Bounds on the lowest ²Σ⁺ and ⁴Σ⁺ levels of three electrons on charges 5/2 and 3/4 at R = 1.5 bohr

Three electrons move in the continuum around fixed point charges: X(1) and X(2) are a distance R apart, where R = 1.5. In atomic units Ĥ = h₁ + h₂ + h₃ + 1/r₁₂ + 1/r₁₃ + 1/r₂₃, with h = −∇²/2 − (5/2)/r_X(1) − (3/4)/r_X(2). Energies omit the Coulomb energy among the centres, (15/8)/1.5 = 1.25. The point group is C∞v, of whose rotations about the z axis only multiples of 45° are used to sort the states. In each of the sectors ²Σ⁺ (totally symmetric) and ⁴Σ⁺, the levels are E₀ ≤ E₁ ≤ …, with each multiplet counted once. Enclose E₀.

Bounds are rounded outwards (lower ones and ρ down, upper ones up). Percentage gaps come from the printed numbers.

The simplest bound unites the centres. With the hydrogen-like g_A = −∇²/2 − 3.25/r_A, h = (10/13)g_X(1) + (3/13)g_X(2), so dropping the repulsion and filling each g's shells gives at least −11.8828125 for doublets (1s² 2s) and −7.921875 for quartets (1s 2s 2p). The states of h below −0.27 are counted by the eigenvalues above 1 of its Birman–Schwinger kernel. Expanding that in 1300 Sturmians, with a bound on the rest, shows that eigenvalue number 31 is at most 0.909, so there are only 30: 10×σ + 6×π + 3×δ + φ. Gaussian orbitals |i⟩ approximate those, and 3×π + 5×σ + δ more allow for correlation. Bounds on their residuals prove h ≥ Σ eᵢ|i⟩⟨i| − 0.27(1 − P), where P projects on all 43. These are the main ones used below, with their radius about the centre of charge, their mean inverse distance from each kind of centre (which shows where they sit) and their e:

orbital | √⟨r²⟩ | ⟨1/r_X(1)⟩ | ⟨1/r_X(2)⟩ | e
1σ | 0.759 | 2.49 | 0.69 | −3.632
2σ | 1.66 | 0.76 | 1.14 | −1.478
1π | 1.94 | 0.69 | 0.53 | −1.152
3σ | 2.44 | 0.67 | 0.38 | −1.052
4σ | 3.2 | 0.41 | 0.45 | −0.628
5σ | 4.0 | 0.34 | 0.42 | −0.618
1δ | 3.6 | 0.34 | 0.32 | −0.562
6σ | 5.1 | 0.31 | 0.22 | −0.501
1φ | 6.0 | 0.20 | 0.19 | −0.326

Without repulsion a configuration has its bare energy, the sum of its e. Bazley's projection restores part of the repulsion: by Cauchy–Schwarz, 1/r₁₂ is at least the operator that is (Q r₁₂ Q)⁻¹ on a set Q of orbital pairs and 0 elsewhere. One use of it is to split Ĥ into pairs, as half the sum of hᵢ + hⱼ + 2/rᵢⱼ. Each term is then above −4.042 (³Σ⁺) as a triplet and −4.818 (¹Σ⁺) as a singlet. That gives (3/4)(−4.042 − 4.818) ≥ −6.645 for doublets, which have on average 3/2 pairs of each kind, and (3/2)(−4.042) ≥ −6.063 for quartets, whose three pairs are all triplets. With the three projected repulsions kept together, a state with an electron outside P is only known to lie above the other two electrons' bound plus that electron's −0.27. That is a ceiling on the bounds, at −5.933 − 0.27 = −6.203 for doublets and −4.535 − 0.27 = −4.805 for quartets. With all pairs in Q, the sectors with the lowest bounds are:

sector | lowest configuration | bare | configurations | E₀ ≥
²Σ⁺ | (1σ)² 2σ | −3.632 − 3.632 − 1.478 = −8.742 | 2990 | −6.315
²Π | (1σ)² 1π | −3.632 − 3.632 − 1.152 = −8.416 | 4382 | ceiling
²Δ | (1σ)² 1δ | −3.632 − 3.632 − 0.562 = −7.826 | 3284 | ceiling
²Φ | (1σ)² 1φ | −3.632 − 3.632 − 0.326 = −7.590 | 2238 | ceiling
⁴Σ⁺ | 1σ 2σ 3σ | −3.632 − 1.478 − 1.052 = −6.162 | 1265 | −4.829
⁴Π | 1σ 2σ 1π | −3.632 − 1.478 − 1.152 = −6.262 | 2070 | ceiling
⁴Σ⁻ | 1σ (1π)² | −3.632 − 1.152 − 1.152 = −5.936 | 1020 | ceiling
⁴Δ | 1σ 2σ 1δ | −3.632 − 1.478 − 0.562 = −5.672 | 1523 | ceiling
⁴Φ | 1σ 2σ 1φ | −3.632 − 1.478 − 0.326 = −5.436 | 1030 | ceiling

The next bare energies in ²Σ⁺ are (1σ)² 3σ at −8.316, (1σ)² 4σ at −7.892 and (1σ)² 5σ at −7.882. The next bare energies in ⁴Σ⁺ are 1σ 2σ 4σ at −5.738, 1σ 2σ 5σ at −5.728 and 1σ 2σ 6σ at −5.611. With Q limited to pairs of the lowest orbitals (14 s in all), the ceiling and the first two levels' bounds are:

orbitals | ²Σ⁺ ceiling | E₀ ≥ | E₁ ≥ | ⁴Σ⁺ ceiling | E₀ ≥ | E₁ ≥
2 | −6.379 | −7.162 | −6.738 | −5.055 | −5.632 | −5.382
4 | −6.376 | −7.159 | −6.735 | −4.955 | −5.632 | −5.314
5 | −6.356 | −6.715 | −6.705 | −4.846 | −5.205 | −5.195
7 | −6.351 | −6.583 | −6.490 | −4.836 | −5.068 | −4.915
13 | −6.350 | −6.582 | −6.487 | −4.836 | −5.068 | −4.915
17 | −6.343 | −6.480 | −6.367 | −4.832 | −4.866 | −4.856
30 | −6.341 | −6.476 | ceiling | −4.832 | −4.865 | ceiling
35 | −6.307 | −6.433 | ceiling | −4.819 | −4.849 | ceiling
43 | −6.203 | −6.315 | ceiling | −4.805 | −4.829 | ceiling

For a normalized ψ of K symmetrized correlated Gaussians, λ = ⟨Ĥ⟩ is an upper bound and r = (Ĥ − λ)ψ is the residual. If λ < ρ ≤ E₁, then (Ĥ − E₀)(Ĥ − ρ) ≥ 0, which gives Temple's E₀ ≥ λ − ‖r‖²/(ρ − λ). Even with half its kinetic energy, h is certified to stay above −6.9. So with T the electrons' kinetic energy and any s > 0, Ĥ + c ≥ (T + s)/2 for c = 20.7 + s/2. Dividing the product by Ĥ + c discounts the residual's short wavelengths, and gives the weighted bound E₀ ≥ λ − μ(ρ + c)/(ρ − λ) for a certified μ ≥ 2⟨r|(T + s)⁻¹|r⟩. Both norms are rounded up far enough to cover the rounding of λ.

²Σ⁺ has ρ = −6.203, s = 5 and c = 23.2:

K | λ | ‖r‖² | μ | Temple's bound | weighted bound | seconds
4 | −6.123 | 12.4 | 0.134 | no bound | no bound | 0.1
8 | −6.180 | 9.75 | 0.0749 | no bound | no bound | 0.3
16 | −6.213 | 6.37 | 0.0298 | −643.3 | −56.865 | 0.6
32 | −6.225 | 3.92 | 0.0106 | −184.5 | −14.415 | 1.6
64 | −6.230 | 2.28 | 0.00281 | −90.7 | −7.999 | 5.7
128 | −6.231 | 1.07 | 0.000600 | −44.5 | −6.596 | 21
256 | −6.2316 | 0.563 | 0.000122 | −26.0 | −6.3042 | 79

In the last row ρ − λ = 0.0286, so the weighted bound subtracts 0.000122·16.997/0.0286 ≤ 0.0726.

⁴Σ⁺ has ρ = −4.805, s = 5 and c = 23.2:

K | λ | ‖r‖² | μ | Temple's bound | weighted bound | seconds
4 | −4.725 | 8.48 | 0.0878 | no bound | no bound | 0.1
8 | −4.782 | 6.33 | 0.0484 | no bound | no bound | 0.3
16 | −4.807 | 3.98 | 0.0175 | −1994.9 | −165.764 | 0.8
32 | −4.816 | 2.35 | 0.00562 | −218.5 | −14.215 | 2.0
64 | −4.8192 | 1.46 | 0.00159 | −107.7 | −6.8790 | 6.2
128 | −4.8199 | 0.750 | 0.000339 | −55.2 | −5.2385 | 22
256 | −4.8200 | 0.554 | 9.38×10⁻⁵ | −41.8 | −4.9351 | 76

In the last row ρ − λ = 0.0150, so the weighted bound subtracts 9.38×10⁻⁵·18.395/0.0150 ≤ 0.1151.

Here are the lower bounds together. In brackets is each one's gap to the best upper bound, relative to the ionization energy (the ion's ground energy, from a separate trial function, less this level's upper bound: −5.861 + 6.231 = 0.370 for ²Σ⁺) and the mean electron repulsion (1.144 for ⁴Σ⁺).

method | ²Σ⁺ | ⁴Σ⁺
united centres | −11.883 (1527%) | −7.922 (271%)
bare | −8.742 (678%) | −6.162 (117%)
pairs | −6.645 (112%) | −6.063 (109%)
Bazley, 43 orbitals | −6.315 (23%) | −4.829 (0.79%)
Temple | −26.0 (5343%) | −41.8 (3233%)
weighted | −6.3042 (20%) | −4.9351 (10%)
E₀ ∈ | [−6.3042, −6.2316] | [−4.829, −4.8200]

⁴Σ⁺ − ²Σ⁺ is in [1.4026, 1.4842], and the first row whose bound on ⁴Σ⁺ proves that order is "bare". Adding 1.25 for the centres puts ²Σ⁺ above −5.055, at least 0.011 above separated centres with two 1s electrons on a charge 5/2 and one 1s electron on a charge 3/4 (at most −(5/2 − 5/16)² − 9/32 ≤ −5.066, by a screened 1s² trial function). The lowest doublet is ²Σ⁺, as the same methods give at least −6.203 in every other sector. The lowest quartet is ⁴Σ⁺, as the same methods give at least −4.805 in every other sector. The last trial functions have these means, which are not bounds (Σ runs over the electrons or their pairs, and equivalent centres are averaged):

state | kinetic energy | r₁₂ | Σ1/rᵢⱼ | Σ1/r_X(1) | Σ1/r_X(2)
²Σ⁺ | 5.377 | 2.24 | 2.124 | 4.851 | 2.141
⁴Σ⁺ | 4.267 | 3.36 | 1.144 | 3.502 | 1.968